Is Seidl's plan optimal for four particles with a Lorentzian repulsion?

On a continuous line, the unit cells from x = 0 to 7 have constant densities ρ = A 0.8, B 0.9, C 0.9, D 0.8, E 0.3, F 0.2, G 0.1. Pairs at distance d repel with w = 4/(d² + 4). V is the least mean repulsion of any plan, a joint distribution of the 4 positions with density ρ.

Bounds on V are rounded outwards (lower ones down, upper ones up), and percentages come from the printed numbers. Numbers after “at least” are rounded down, and those after “within” up.

With ∫xρ = 9.9 and ∫x²ρ ≈ 34.33, the mean d² of a pair is at most (2/3)(34.33 − 98.01/4) ≈ 6.55, which would need a fixed centre of mass. As w is falling and convex in d², V ≥ 2.274.

The running totals of ρ are 0.8, 1.7, 2.6, 3.4, 3.7, 3.9, 4. Seidl's plan puts particles where they reach t, t + 1, t + 2 and t + 3, for t uniform in (0, 1), moving linearly through
t | positions | repulsion, at the unrounded positions
0 | 0, 1.22, 2.33, 3.5 | 3.343
0.4 | 0.5, 1.67, 2.78, 4 | 3.343
0.6 | 0.75, 1.89, 3, 4.67 | 3.099
0.7 | 0.88, 2, 3.13, 5 | 2.991
0.8 | 1, 2.11, 3.25, 5.5 | 2.825
0.9 | 1.11, 2.22, 3.38, 6 | 2.683
1 | 1.22, 2.33, 3.5, 7 | 2.454
Integrating over t gives V ≤ 3.10684. The plan would be optimal if w were convex in d, but w is concave below d ≈ 1.15. The tangent at d = 2 stays under w down to 0, and using it on that stretch makes w convex and gives V ≥ 3.00868. The two differ because neighbours come within 1.12.

A plan on cell centres becomes a continuous one, with the same distances, when all particles slide together across their cells. This one gives V ≤ 3.200:
probability | cells | d | repulsion, rounded
0.2 | ABCD | 1, 2, 3, 1, 2, 1 | 0.800 + 0.500 + 0.308 + 0.800 + 0.500 + 0.800 = 3.708
0.1 | ABCE | 1, 2, 4, 1, 3, 2 | 0.800 + 0.500 + 0.200 + 0.800 + 0.308 + 0.500 = 3.108
0.2 | ABDD | 1, 3, 3, 2, 2, 0 | 0.800 + 0.308 + 0.308 + 0.500 + 0.500 + 1.000 = 3.416
0.2 | ACCE | 2, 2, 4, 0, 2, 2 | 0.500 + 0.500 + 0.200 + 1.000 + 0.500 + 0.500 = 3.200
0.1 | ACCF | 2, 2, 5, 0, 3, 3 | 0.500 + 0.500 + 0.138 + 1.000 + 0.308 + 0.308 = 2.754
0.1 | BBDF | 0, 2, 4, 2, 4, 2 | 1.000 + 0.500 + 0.200 + 0.500 + 0.200 + 0.500 = 2.900
0.1 | BBDG | 0, 2, 5, 2, 5, 3 | 1.000 + 0.500 + 0.138 + 0.500 + 0.138 + 0.308 = 2.584

For a lower bound, take any plan and round each coordinate up or down at random, independently and without bias, to a mesh of spacing h. That adds a variance of h²/6 on average, so if w″ ≤ κ the repulsion rises by at most κh²/6 for each pair, or κh² in all. Here w″ peaks at d² = 4, and κ = 0.125 suffices. Whatever the plan, each cell's weight goes equally to its ends, giving node occupations m. So for any potential u on the nodes, the rounded plan costs at least the mesh bound, Σmu + min(repulsion − Σu), minimized over all their configurations. For h = 1, with an optimal u rounded:
x = 0, 1, 2, 3, 4, 5, 6, 7: m = 0.4, 0.85, 0.9, 0.85, 0.55, 0.25, 0.15, 0.05; u = 0.8, 1.354, 1.601, 1.509, 1.124, 0.57, 0.208, 0
Rounded down, Σmu is 4.9863 and the minimum is −1.9267, with particles at 0, 2, 3 and 5.

Finer meshes, with upper bounds from sliding plans across cells of side h (the best of which stands for V in gap/V), give
h | nodes | mesh bound | κh², rounded up | V ≥ | V ≤ | gap/V | time
1 | 8 | 3.059 | 0.125 | 2.934 | 3.200 | 8.6% | 0.01 s
1/2 | 15 | 3.098 | 0.032 | 3.066 | 3.129 | 2.0% | 0.01 s
1/4 | 29 | 3.1021 | 0.0079 | 3.0942 | 3.1101 | 0.51% | 0.06 s
1/8 | 57 | 3.1037 | 0.0020 | 3.1017 | 3.1059 | 0.14% | 0.3 s
1/16 | 113 | 3.10421 | 0.00049 | 3.10372 | 3.10462 | 0.029% | 5 s

In the finest mesh plan, particles can coincide, and the centre of mass has variance 0.19, against 0.23 in Seidl's. A particle's mean distance to its nearest neighbour, by its cell, is (uncertified)
cell | A | B | C | D | E | F | G
Seidl's plan | 1.17 | 1.11 | 1.11 | 1.17 | 1.55 | 2.25 | 3.06
mesh plan | 1.27 | 0.89 | 1.01 | 1.05 | 1.66 | 2.31 | 3.09

The best of these bounds are 3.10372 ≤ V ≤ 3.10462, so Seidl's plan is too high by at least 0.071%. Changing the range in w = s/(d² + s), and taking the better of the mesh h = 1/8 and the bounds from Seidl's plan:
s | V ≥ | V ≤ | Seidl's plan | which is
0.25 | 0.5213 | 0.5214 | 0.5214 | optimal, as the tangent at d = 0.5 leaves w unchanged at all its distances
1 | 1.5154 | 1.5155 | 1.5155 | optimal, as the tangent at d = 1 leaves w unchanged at all its distances
9 | 4.0220 | 4.0247 | 4.0527 | too high by at least 0.69%
36 | 5.1996 | 5.2009 | 5.2383 | too high by at least 0.71%